What an optimal P, Q and G certificate looks like

Example 1: SiF⁻ at 2.45 Å (singlet), in 6-31G*

SiF⁻, with its nuclei 2.45 Å apart along z. We keep 12 electrons in 26 localized RHF/6-31G* orbitals, and freeze 12 core electrons. Filled in Hartree–Fock: 1 = s(Si), 2 = px(Si), 3 = s(F), 4 = px(F), 5 = py(F), 6 = pz(F). Empty: 7 = py(Si), 8 = pz(Si). Outer (empty, and beyond the valence shells): 9–17 = s, px, py, pz, dxy, dyz, dz², dxz, dx²−y² on Si; 18–26 = s, px, py, pz, dxy, dyz, dz², dxz, dx²−y² on F.

H is the Hamiltonian in these orbitals, defined by its integrals rounded to doubles, and E₀ is its lowest singlet energy, in this finite basis and not the continuum. Energies are in millihartree, measured from the Hartree–Fock energy, rounded to −388.21021 hartree. Hartree–Fock means the solution that our iterations reach, which need not be the lowest. Bounds are proved, rounding errors included, and other numbers are only computed. The bounds are rounded outwards, and the windows between them come from the printed numbers. A solve can stop short of its optimum, usually by under 0.1 millihartree, so two solves of the same program can differ slightly.

A lower bound L comes from a semidefinite program that writes H − L as a sum of squares, plus terms that vanish at this electron number and spin. The P, Q and G conditions supply the squares O†O in which O is a sum of terms a_p a_q (P), of terms a†_p a†_q (Q), or of terms a†_p a_q and a constant (G).

An upper bound comes from a trial state, for which we try two or more choices of orbitals and starting point, suggested by a rough solve of a larger program that also has squares of cubic operators, and keep the most promising. Apart from the bound, we compute the state's second-order perturbation correction, from a random sample of its terms if there are too many to sum.

A selected-CI trial state of about 2 million determinants in localized orbitals gives E₀ ≤ −276.9, and second-order perturbation theory would lower its energy by 0.34. P, Q and G give E₀ ≥ −350.9, so the window between the bounds is 74.0 wide.

Each condition splits into blocks by the spin of O. Singlet P has the terms b(p,q) = (a_p↑ a_q↓ + a_q↑ a_p↓)/√2 and b(p,p) = a_p↑ a_p↓, and singlet Q has their adjoints. Singlet G has e(p,q) = (a†_p↑ a_q↑ + a†_p↓ a_q↓)/√2. For a triplet block we show one spin component, which carries the weight of all three. Every term of G has its Hartree–Fock mean subtracted. A block's weight is the sum of its squared coefficients, its rank counts its orthogonal squares that weigh over 1 millihartree, and its slack is the mean of its squares in the trial state. The slacks add up to the window, apart from rounding. A spin multiplet of squares counts once in the rank, and in full in the weight.
block | rank | weight | slack
singlet P | 193 | 17000 | 11.17
triplet P | 142 | 46000 | 11.39
singlet Q | 12 | 2500 | 5.53
triplet Q | 7 | 560 | 1.36
singlet G | 116 | 34000 | 30.35
triplet G | 70 | 14000 | 14.17

Let Z be a block's Gram matrix, so that its squares sum to Σ Z_AB A†B over its terms A and B. A term's weight is Z_AA. Completing the square on A splits off Z_AA O†O, with O = Σ_B (Z_AB/Z_AA) B. The bound is tight only if O nearly annihilates the ground state. If Hartree–Fock dominates that state, O is built mostly of terms that annihilate Hartree–Fock, and uses the other terms X to cancel what correlation leaves. If X is nearly orthogonal to the rest of those, its best coefficient is about −Σ_B c_B ⟨X†B⟩/⟨X†X⟩, where the c_B are the coefficients of the terms that annihilate Hartree–Fock. Below, means are in the trial state, in thousandths.

Singlet P. Here are some of its heaviest terms.
term | orbitals | weight
b(24,24) | outer dz²(F) | 280
b(26,26) | outer dx²−y²(F) | 270
b(25,25) | outer dxz(F) | 270
b(15,15) | outer dz²(Si) | 250
b(18,18) | outer s(F) | 240
b(26,24) | outer dx²−y²(F) and outer dz²(F) | 230
b(21,18) | outer pz(F) and outer s(F) | 200
b(19,18) | outer px(F) and outer s(F) | 200

Complete the square on b(24,24). The largest term of O that doesn't annihilate Hartree–Fock is X = b(3,3), for s(F), with ⟨X†X⟩ = 989. The largest that do are these.
term B | orbitals | coefficient | ⟨B†B⟩ | ⟨X†B⟩
b(24,24) | outer dz²(F) | 1.00 | 0.59 | −8
b(25,25) | outer dxz(F) | 0.75 | 0.64 | −8
b(23,23) | outer dyz(F) | 0.75 | 0.64 | −8
b(21,21) | outer pz(F) | 0.24 | 1.4 | −9
b(22,22) | outer dxy(F) | 0.14 | 0.70 | −8
b(26,26) | outer dx²−y²(F) | 0.14 | 0.70 | −8
These suggest −(−1.00·8 − 0.75·8 − 0.75·8 − 0.24·9 − 0.14·8 − 0.14·8)/989 = 0.025 for the coefficient of X, and the certificate has 0.101.
With only the terms that annihilate Hartree–Fock, ⟨O†O⟩ would be 7.3. With all its terms it is 5.8.

Complete the square on b(19,18). The largest term of O that doesn't annihilate Hartree–Fock is X = b(4,3), for px(F) and s(F), with ⟨X†X⟩ = 973. The largest that do are these.
term B | orbitals | coefficient | ⟨B†B⟩ | ⟨X†B⟩
b(19,18) | outer px(F) and outer s(F) | 1.00 | 1.6 | −39
b(26,4) | outer dx²−y²(F) and px(F) | 0.38 | 2.1 | 0
b(22,5) | outer dxy(F) and py(F) | 0.37 | 2.2 | 0
b(25,6) | outer dxz(F) and pz(F) | 0.37 | 2.2 | −2
b(25,8) | outer dxz(F) and pz(Si) | 0.23 | 0.29 | −14
b(24,4) | outer dz²(F) and px(F) | −0.22 | 1.8 | 0
b(19,8) | outer px(F) and pz(Si) | 0.11 | 1.4 | −12
These suggest −(−1.00·39 − 0.37·2 − 0.23·14 − 0.11·12)/973 = 0.046 for the coefficient of X, and the certificate has 0.084.
With only the terms that annihilate Hartree–Fock, ⟨O†O⟩ would be 2.5. With all its terms it is 1.8.

Triplet P. Here are some of its heaviest terms.
term | orbitals | weight
a24↑ a6↑ | outer dz²(F) and pz(F) | 1300
a22↑ a4↑ | outer dxy(F) and px(F) | 1300
a25↑ a4↑ | outer dxz(F) and px(F) | 1200
a22↑ a5↑ | outer dxy(F) and py(F) | 1200
a19↑ a4↑ | outer px(F) and px(F) | 1200
a20↑ a5↑ | outer py(F) and py(F) | 1200
a23↑ a6↑ | outer dyz(F) and pz(F) | 1100
a21↑ a6↑ | outer pz(F) and pz(F) | 1100

Complete the square on a24↑ a6↑. Its largest terms are these.
term B | orbitals | coefficient | ⟨B†B⟩
a24↑ a6↑ | outer dz²(F) and pz(F) | 1.00 | 0.59
a25↑ a4↑ | outer dxz(F) and px(F) | −0.55 | 0.79
a23↑ a5↑ | outer dyz(F) and py(F) | −0.55 | 0.81
a24↑ a8↑ | outer dz²(F) and pz(Si) | 0.09 | 0.10
a24↑ a21↑ | outer dz²(F) and outer pz(F) | 0.08 | 0.0089
With only the terms that annihilate Hartree–Fock, ⟨O†O⟩ would be 0.28. With all its terms it is 0.28.

Complete the square on a22↑ a5↑. Its largest terms are these.
term B | orbitals | coefficient | ⟨B†B⟩
a22↑ a5↑ | outer dxy(F) and py(F) | 1.00 | 0.86
a26↑ a4↑ | outer dx²−y²(F) and px(F) | −0.86 | 0.85
a25↑ a6↑ | outer dxz(F) and pz(F) | −0.22 | 1.0
a24↑ a4↑ | outer dz²(F) and px(F) | −0.21 | 1.6
a22↑ a20↑ | outer dxy(F) and outer py(F) | 0.10 | 0.012
a22↑ a7↑ | outer dxy(F) and py(Si) | −0.08 | 0.99
a26↑ a19↑ | outer dx²−y²(F) and outer px(F) | −0.05 | 0.012
With only the terms that annihilate Hartree–Fock, ⟨O†O⟩ would be 0.27. With all its terms it is 0.27.

Singlet Q. Here are some of its heaviest terms.
term | orbitals | weight
b(3,3)† | s(F) | 390
b(4,3)† | px(F) and s(F) | 260
b(5,3)† | py(F) and s(F) | 250
b(6,3)† | pz(F) and s(F) | 240
b(4,4)† | px(F) | 230
b(5,5)† | py(F) | 230
b(6,6)† | pz(F) | 190
b(5,4)† | py(F) and px(F) | 180

Complete the square on b(3,3)†. The largest term of O that doesn't annihilate Hartree–Fock is X = b(26,26)†, for outer dx²−y²(F), with ⟨X†X⟩ = 997. The largest that do are these.
term B | orbitals | coefficient | ⟨B†B⟩ | ⟨X†B⟩
b(3,3)† | s(F) | 1.00 | 1.2 | −8
b(4,4)† | px(F) | 0.39 | 4.2 | −17
b(5,5)† | py(F) | 0.38 | 4.1 | −17
b(6,6)† | pz(F) | 0.31 | 14.0 | −2
b(8,6)† | pz(Si) and pz(F) | 0.11 | 31.0 | 0
These suggest −(−1.00·8 − 0.39·17 − 0.38·17 − 0.31·2)/997 = 0.022 for the coefficient of X, and the certificate has 0.049.
With only the terms that annihilate Hartree–Fock, ⟨O†O⟩ would be 7.7. With all its terms it is 5.0.

Triplet Q. Here are some of its heaviest terms.
term | orbitals | weight
a†6↑ a†4↑ | pz(F) and px(F) | 150
a†6↑ a†5↑ | pz(F) and py(F) | 150
a†5↑ a†4↑ | py(F) and px(F) | 130
a†8↑ a†6↑ | pz(Si) and pz(F) | 61

Complete the square on a†6↑ a†4↑. The largest term of O that doesn't annihilate Hartree–Fock is X = a†21↑ a†19↑, for outer pz(F) and outer px(F), with ⟨X†X⟩ = 986. The largest that do are these.
term B | orbitals | coefficient | ⟨B†B⟩ | ⟨X†B⟩
a†6↑ a†4↑ | pz(F) and px(F) | 1.00 | 2.1 | −20
a†4↑ a†1↑ | px(F) and s(Si) | −0.11 | 0.75 | 1
a†8↑ a†4↑ | pz(Si) and px(F) | −0.10 | 21.8 | 1
a†8↑ a†2↑ | pz(Si) and px(Si) | −0.08 | 476.8 | 0
a†6↑ a†2↑ | pz(F) and px(Si) | −0.05 | 16.4 | −1
These suggest −(−1.00·20 − 0.11·1 − 0.10·1 + 0.05·1)/986 = 0.020 for the coefficient of X, and the certificate has 0.020.
With only the terms that annihilate Hartree–Fock, ⟨O†O⟩ would be 2.9. With all its terms it is 1.7.

Singlet G. Here are some of its heaviest terms.
term | orbitals | weight
e(3,18) | outer s(F) → s(F) | 1000
e(4,19) | outer px(F) → px(F) | 860
e(5,20) | outer py(F) → py(F) | 850
e(6,21) | outer pz(F) → pz(F) | 750
e(6,24) | outer dz²(F) → pz(F) | 740
e(4,26) | outer dx²−y²(F) → px(F) | 720
e(5,22) | outer dxy(F) → py(F) | 710
e(4,25) | outer dxz(F) → px(F) | 710

Complete the square on e(3,18). The largest term of O that doesn't annihilate Hartree–Fock is X = e(19,4), for px(F) → outer px(F), with ⟨X†X⟩ = 981. The largest that do are these.
term B | orbitals | coefficient | ⟨B†B⟩ | ⟨X†B⟩
e(3,18) | outer s(F) → s(F) | 1.00 | 5.5 | −39
e(4,19) | outer px(F) → px(F) | 0.49 | 12.1 | −46
e(5,20) | outer py(F) → py(F) | 0.48 | 11.9 | −57
e(6,21) | outer pz(F) → pz(F) | 0.47 | 8.8 | −48
e(4,4) | px(F) | −0.21 | 27.6 | 3
These suggest −(−1.00·39 − 0.49·46 − 0.48·57 − 0.47·48 − 0.21·3)/981 = 0.114 for the coefficient of X, and the certificate has 0.130.
With only the terms that annihilate Hartree–Fock, ⟨O†O⟩ would be 54.5. With all its terms it is 0.93.

Complete the square on e(4,26). The largest term of O that doesn't annihilate Hartree–Fock is X = e(26,4), for px(F) → outer dx²−y²(F), with ⟨X†X⟩ = 976. The largest that do are these.
term B | orbitals | coefficient | ⟨B†B⟩ | ⟨X†B⟩
e(4,26) | outer dx²−y²(F) → px(F) | 1.00 | 1.8 | −17
e(5,22) | outer dxy(F) → py(F) | 1.00 | 1.8 | −29
e(6,25) | outer dxz(F) → pz(F) | 0.68 | 1.7 | −21
e(3,4) | px(F) → s(F) | 0.25 | 6.6 | −1
e(4,24) | outer dz²(F) → px(F) | −0.24 | 0.67 | 9
e(4,3) | s(F) → px(F) | 0.19 | 23.9 | 0
e(18,19) | outer px(F) → outer s(F) | 0.19 | 8.5 | 0
e(19,18) | outer s(F) → outer px(F) | 0.18 | 5.0 | 0
These suggest −(−1.00·17 − 1.00·29 − 0.68·21 − 0.25·1 − 0.24·9)/976 = 0.064 for the coefficient of X, and the certificate has 0.073.
With only the terms that annihilate Hartree–Fock, ⟨O†O⟩ would be 13.9. With all its terms it is 0.75.

Triplet G. Here are some of its heaviest terms.
term | orbitals | weight
a†6↓ a24↑ | outer dz²(F) → pz(F) | 510
a†4↓ a25↑ | outer dxz(F) → px(F) | 460
a†4↓ a22↑ | outer dxy(F) → px(F) | 450
a†5↓ a22↑ | outer dxy(F) → py(F) | 440
a†6↓ a23↑ | outer dyz(F) → pz(F) | 380
a†3↓ a3↑ | s(F) | 370
a†3↓ a18↑ | outer s(F) → s(F) | 360
a†1↓ a14↑ | outer dyz(Si) → s(Si) | 330

Complete the square on a†6↓ a24↑. The largest term of O that doesn't annihilate Hartree–Fock is X = a†8↓ a3↑, for s(F) → pz(Si), with ⟨X†X⟩ = 960. The largest that do are these.
term B | orbitals | coefficient | ⟨B†B⟩ | ⟨X†B⟩
a†6↓ a24↑ | outer dz²(F) → pz(F) | 1.00 | 0.54 | 5
a†4↓ a25↑ | outer dxz(F) → px(F) | 0.88 | 0.56 | 4
a†5↓ a23↑ | outer dyz(F) → py(F) | 0.88 | 0.54 | 4
a†3↓ a21↑ | outer pz(F) → s(F) | −0.19 | 0.76 | −5
a†21↓ a24↑ | outer dz²(F) → outer pz(F) | −0.17 | 2.1 | 0
a†8↓ a24↑ | outer dz²(F) → pz(Si) | 0.16 | 1.9 | −1
These suggest −(1.00·5 + 0.88·4 + 0.88·4 + 0.19·5 − 0.16·1)/960 = −0.013 for the coefficient of X, and the certificate has −0.037.
With only the terms that annihilate Hartree–Fock, ⟨O†O⟩ would be 1.3. With all its terms it is 1.6.

Complete the square on a†6↓ a23↑. The largest term of O that doesn't annihilate Hartree–Fock is X = a†22↓ a4↑, for px(F) → outer dxy(F), with ⟨X†X⟩ = 975. The largest that do are these.
term B | orbitals | coefficient | ⟨B†B⟩ | ⟨X†B⟩
a†6↓ a23↑ | outer dyz(F) → pz(F) | 1.00 | 0.48 | 3
a†4↓ a22↑ | outer dxy(F) → px(F) | 0.87 | 0.55 | 17
a†5↓ a26↑ | outer dx²−y²(F) → py(F) | −0.87 | 0.54 | 10
a†5↓ a24↑ | outer dz²(F) → py(F) | −0.68 | 0.40 | −9
a†3↓ a20↑ | outer py(F) → s(F) | −0.20 | 0.94 | −1
These suggest −(1.00·3 + 0.87·17 − 0.87·10 + 0.68·9 + 0.20·1)/975 = −0.016 for the coefficient of X, and the certificate has −0.028.
With only the terms that annihilate Hartree–Fock, ⟨O†O⟩ would be 1.3. With all its terms it is 1.1.

Example 2: nitryl fluoride with its N–O4 bond stretched to 2.65 Å, in the valence orbitals of 6-31G

The definitions and methods carry over from above, with every symbol now referring to this example.

Nitryl fluoride (FNO₂, SMILES F[N+](=O)[O-], with its heavy atoms numbered from the left), with its N–O4 bond stretched from 1.15 to 2.65 Å. Its nuclei are fixed at these points, in Å:
F 0.413 −1.417 0
N −0.362 −0.081 0
O3 −1.489 −0.284 0
O4 1.341 1.949 0
We keep 24 electrons in 16 localized RHF/6-31G valence orbitals, freeze 8 core electrons and leave out everything beyond the span of the intrinsic atomic orbitals (built on a minimal ANO-RCC basis). Filled in Hartree–Fock: 1 = s(F), 2 = p(F), 3 = pz(F), 4 = σ(F–N), 5 = sp(N), 6 = σ(N–O3), 7 = πz(N–O3), 8 = sp(O3), 9 = p(O3), 10 = s(O4), 11 = pz(O4), 12 = p(O4). Empty: 13 = σ*(F–N), 14 = σ*(N–O3), 15 = πz*(N–O3), 16 = p′(O4).

Energies are in millihartree, measured from the Hartree–Fock energy, rounded to −303.16563 hartree.

A selected-CI trial state of about 200,000 determinants in localized orbitals gives E₀ ≤ −218.8, and second-order perturbation theory would lower its energy by less than 0.01. P, Q and G give E₀ ≥ −262.1, so the window between the bounds is 43.3 wide.

block | rank | weight | slack
singlet P | 6 | 230 | 2.03
triplet P | 0 | under 1 | 0.00
singlet Q | 80 | 15000 | 8.48
triplet Q | 60 | 14000 | 2.88
singlet G | 47 | 13000 | 24.00
triplet G | 28 | 4300 | 5.84

Singlet P. Here are some of its heaviest terms.
term | orbitals | weight
b(15,15) | πz*(N–O3) | 79
b(14,14) | σ*(N–O3) | 74
b(13,13) | σ*(F–N) | 46

Complete the square on b(15,15). The largest term of O that doesn't annihilate Hartree–Fock is X = b(7,7), for πz(N–O3), with ⟨X†X⟩ = 948. The largest that do are these.
term B | orbitals | coefficient | ⟨B†B⟩ | ⟨X†B⟩
b(15,15) | πz*(N–O3) | 1.00 | 32.8 | −150
b(14,14) | σ*(N–O3) | 0.49 | 5.0 | −13
b(13,13) | σ*(F–N) | 0.26 | 39.6 | −6
b(13,4) | σ*(F–N) and σ(F–N) | −0.14 | 36.9 | 0
b(15,7) | πz*(N–O3) and πz(N–O3) | 0.10 | 39.2 | −4
b(14,9) | σ*(N–O3) and p(O3) | 0.08 | 12.7 | 0
These suggest −(−1.00·150 − 0.49·13 − 0.26·6 − 0.10·4)/948 = 0.167 for the coefficient of X, and the certificate has 0.145.
With only the terms that annihilate Hartree–Fock, ⟨O†O⟩ would be 45.8. With all its terms it is 8.4.

Singlet Q. Here are some of its heaviest terms.
term | orbitals | weight
b(1,1)† | s(F) | 790
b(10,10)† | s(O4) | 740
b(2,1)† | p(F) and s(F) | 740
b(3,1)† | pz(F) and s(F) | 720
b(8,8)† | sp(O3) | 660
b(2,2)† | p(F) | 580
b(3,3)† | pz(F) | 520
b(3,2)† | pz(F) and p(F) | 520

Complete the square on b(1,1)†. The largest term of O that doesn't annihilate Hartree–Fock is X = b(13,13)†, for σ*(F–N), with ⟨X†X⟩ = 919. The largest that do are these.
term B | orbitals | coefficient | ⟨B†B⟩ | ⟨X†B⟩
b(1,1)† | s(F) | 1.00 | 0.30 | −16
b(2,2)† | p(F) | 0.21 | 0.082 | −8
b(3,3)† | pz(F) | 0.21 | 0.53 | −8
b(4,4)† | σ(F–N) | 0.17 | 23.7 | −140
b(13,4)† | σ*(F–N) and σ(F–N) | 0.12 | 10.4 | 15
b(4,1)† | σ(F–N) and s(F) | 0.12 | 1.8 | 38
b(15,3)† | πz*(N–O3) and pz(F) | −0.05 | 19.6 | −1
b(13,1)† | σ*(F–N) and s(F) | 0.03 | 0.94 | −13
These suggest −(−1.00·16 − 0.21·8 − 0.21·8 − 0.17·140 + 0.12·15 + 0.12·38 + 0.05·1 − 0.03·13)/919 = 0.040 for the coefficient of X, and the certificate has 0.053.
With only the terms that annihilate Hartree–Fock, ⟨O†O⟩ would be 1.8. With all its terms it is 0.10.

Triplet Q. Here are some of its heaviest terms.
term | orbitals | weight
a†4↑ a†1↑ | σ(F–N) and s(F) | 1300
a†3↑ a†2↑ | pz(F) and p(F) | 1100
a†2↑ a†1↑ | p(F) and s(F) | 1000
a†3↑ a†1↑ | pz(F) and s(F) | 970
a†16↑ a†10↑ | p′(O4) and s(O4) | 890
a†14↑ a†6↑ | σ*(N–O3) and σ(N–O3) | 800
a†4↑ a†2↑ | σ(F–N) and p(F) | 770
a†4↑ a†3↑ | σ(F–N) and pz(F) | 770

Complete the square on a†4↑ a†1↑. Its largest terms are these.
term B | orbitals | coefficient | ⟨B†B⟩
a†4↑ a†1↑ | σ(F–N) and s(F) | 1.00 | 0.0030
a†13↑ a†1↑ | σ*(F–N) and s(F) | 0.14 | 0.10
a†5↑ a†1↑ | sp(N) and s(F) | 0.10 | 0.022
a†9↑ a†1↑ | p(O3) and s(F) | 0.06 | 0.0041
a†13↑ a†4↑ | σ*(F–N) and σ(F–N) | −0.05 | 0.82
With only the terms that annihilate Hartree–Fock, ⟨O†O⟩ would be 0.01. With all its terms it is 0.01.

Singlet G. Here are some of its heaviest terms.
term | orbitals | weight
e(6,14) | σ*(N–O3) → σ(N–O3) | 1100
e(14,14) | σ*(N–O3) | 640
e(6,6) | σ(N–O3) | 580
e(4,13) | σ*(F–N) → σ(F–N) | 460
e(9,9) | p(O3) | 420
e(1,4) | σ(F–N) → s(F) | 390
e(13,13) | σ*(F–N) | 380
e(10,16) | p′(O4) → s(O4) | 370

Complete the square on e(6,14). The largest term of O that doesn't annihilate Hartree–Fock is X = e(15,7), for πz(N–O3) → πz*(N–O3), with ⟨X†X⟩ = 954. The largest that do are these.
term B | orbitals | coefficient | ⟨B†B⟩ | ⟨X†B⟩
e(6,14) | σ*(N–O3) → σ(N–O3) | 1.00 | 15.0 | −83
e(7,15) | πz*(N–O3) → πz(N–O3) | 0.28 | 48.9 | −150
e(8,8) | sp(O3) | −0.25 | 4.1 | 0
e(9,9) | p(O3) | −0.23 | 23.7 | 10
e(9,13) | σ*(F–N) → p(O3) | 0.20 | 31.6 | −103
e(5,5) | sp(N) | 0.18 | 18.0 | −1
e(8,6) | σ(N–O3) → sp(O3) | 0.11 | 3.1 | 0
These suggest −(−1.00·83 − 0.28·150 − 0.23·10 − 0.20·103 − 0.18·1)/954 = 0.155 for the coefficient of X, and the certificate has 0.178.
With only the terms that annihilate Hartree–Fock, ⟨O†O⟩ would be 45.4. With all its terms it is 1.6.

Complete the square on e(6,6). The largest term of O that doesn't annihilate Hartree–Fock is X = e(13,4), for σ(F–N) → σ*(F–N), with ⟨X†X⟩ = 944. The largest that do are these.
term B | orbitals | coefficient | ⟨B†B⟩ | ⟨X†B⟩
e(14,14) | σ*(N–O3) | 1.05 | 20.3 | 0
e(6,6) | σ(N–O3) | 1.00 | 13.5 | 1
e(8,8) | sp(O3) | 0.64 | 4.1 | 0
e(9,9) | p(O3) | 0.61 | 23.7 | 2
e(15,15) | πz*(N–O3) | 0.59 | 88.4 | 6
These suggest −(1.00·1 + 0.61·2 + 0.59·6)/944 = −0.006 for the coefficient of X, and the certificate has −0.072.
With only the terms that annihilate Hartree–Fock, ⟨O†O⟩ would be 9.2. With all its terms it is 5.7.

Triplet G. Here are some of its heaviest terms.
term | orbitals | weight
a†6↓ a14↑ | σ*(N–O3) → σ(N–O3) | 540
a†1↓ a13↑ | σ*(F–N) → s(F) | 420
a†8↓ a14↑ | σ*(N–O3) → sp(O3) | 360
a†10↓ a10↑ | s(O4) | 330
a†14↓ a14↑ | σ*(N–O3) | 180
a†8↓ a8↑ | sp(O3) | 150
a†6↓ a6↑ | σ(N–O3) | 130
a†5↓ a14↑ | σ*(N–O3) → sp(N) | 130

Complete the square on a†6↓ a14↑. The largest term of O that doesn't annihilate Hartree–Fock is X = a†14↓ a6↑, for σ(N–O3) → σ*(N–O3), with ⟨X†X⟩ = 979. The largest that do are these.
term B | orbitals | coefficient | ⟨B†B⟩ | ⟨X†B⟩
a†6↓ a14↑ | σ*(N–O3) → σ(N–O3) | 1.00 | 4.1 | 55
a†8↓ a14↑ | σ*(N–O3) → sp(O3) | 0.26 | 0.58 | −13
a†8↓ a6↑ | σ(N–O3) → sp(O3) | 0.14 | 2.7 | −3
a†8↓ a8↑ | sp(O3) | −0.13 | 1.8 | 0
a†6↓ a5↑ | sp(N) → σ(N–O3) | −0.13 | 9.9 | −1
a†9↓ a13↑ | σ*(F–N) → p(O3) | 0.12 | 6.2 | 9
a†4↓ a13↑ | σ*(F–N) → σ(F–N) | −0.11 | 28.2 | −6
These suggest −(1.00·55 − 0.26·13 − 0.14·3 + 0.13·1 + 0.12·9 + 0.11·6)/979 = −0.054 for the coefficient of X, and the certificate has −0.078.
With only the terms that annihilate Hartree–Fock, ⟨O†O⟩ would be 5.4. With all its terms it is 1.4.

Complete the square on a†14↓ a14↑. The largest term of O that doesn't annihilate Hartree–Fock is X = a†14↓ a5↑, for sp(N) → σ*(N–O3), with ⟨X†X⟩ = 974. The largest that do are these.
term B | orbitals | coefficient | ⟨B†B⟩ | ⟨X†B⟩
a†14↓ a14↑ | σ*(N–O3) | 1.00 | 10.2 | 16
a†6↓ a6↑ | σ(N–O3) | 0.70 | 7.0 | 0
a†6↓ a5↑ | sp(N) → σ(N–O3) | −0.47 | 9.9 | 12
a†6↓ a8↑ | sp(O3) → σ(N–O3) | −0.42 | 10.0 | 0
a†8↓ a8↑ | sp(O3) | −0.40 | 1.8 | 0
a†5↓ a5↑ | sp(N) | −0.34 | 5.5 | −16
a†8↓ a5↑ | sp(N) → sp(O3) | 0.25 | 2.7 | −4
These suggest −(1.00·16 − 0.47·12 + 0.34·16 − 0.25·4)/974 = −0.015 for the coefficient of X, and the certificate has −0.017.
With only the terms that annihilate Hartree–Fock, ⟨O†O⟩ would be 5.7. With all its terms it is 5.4.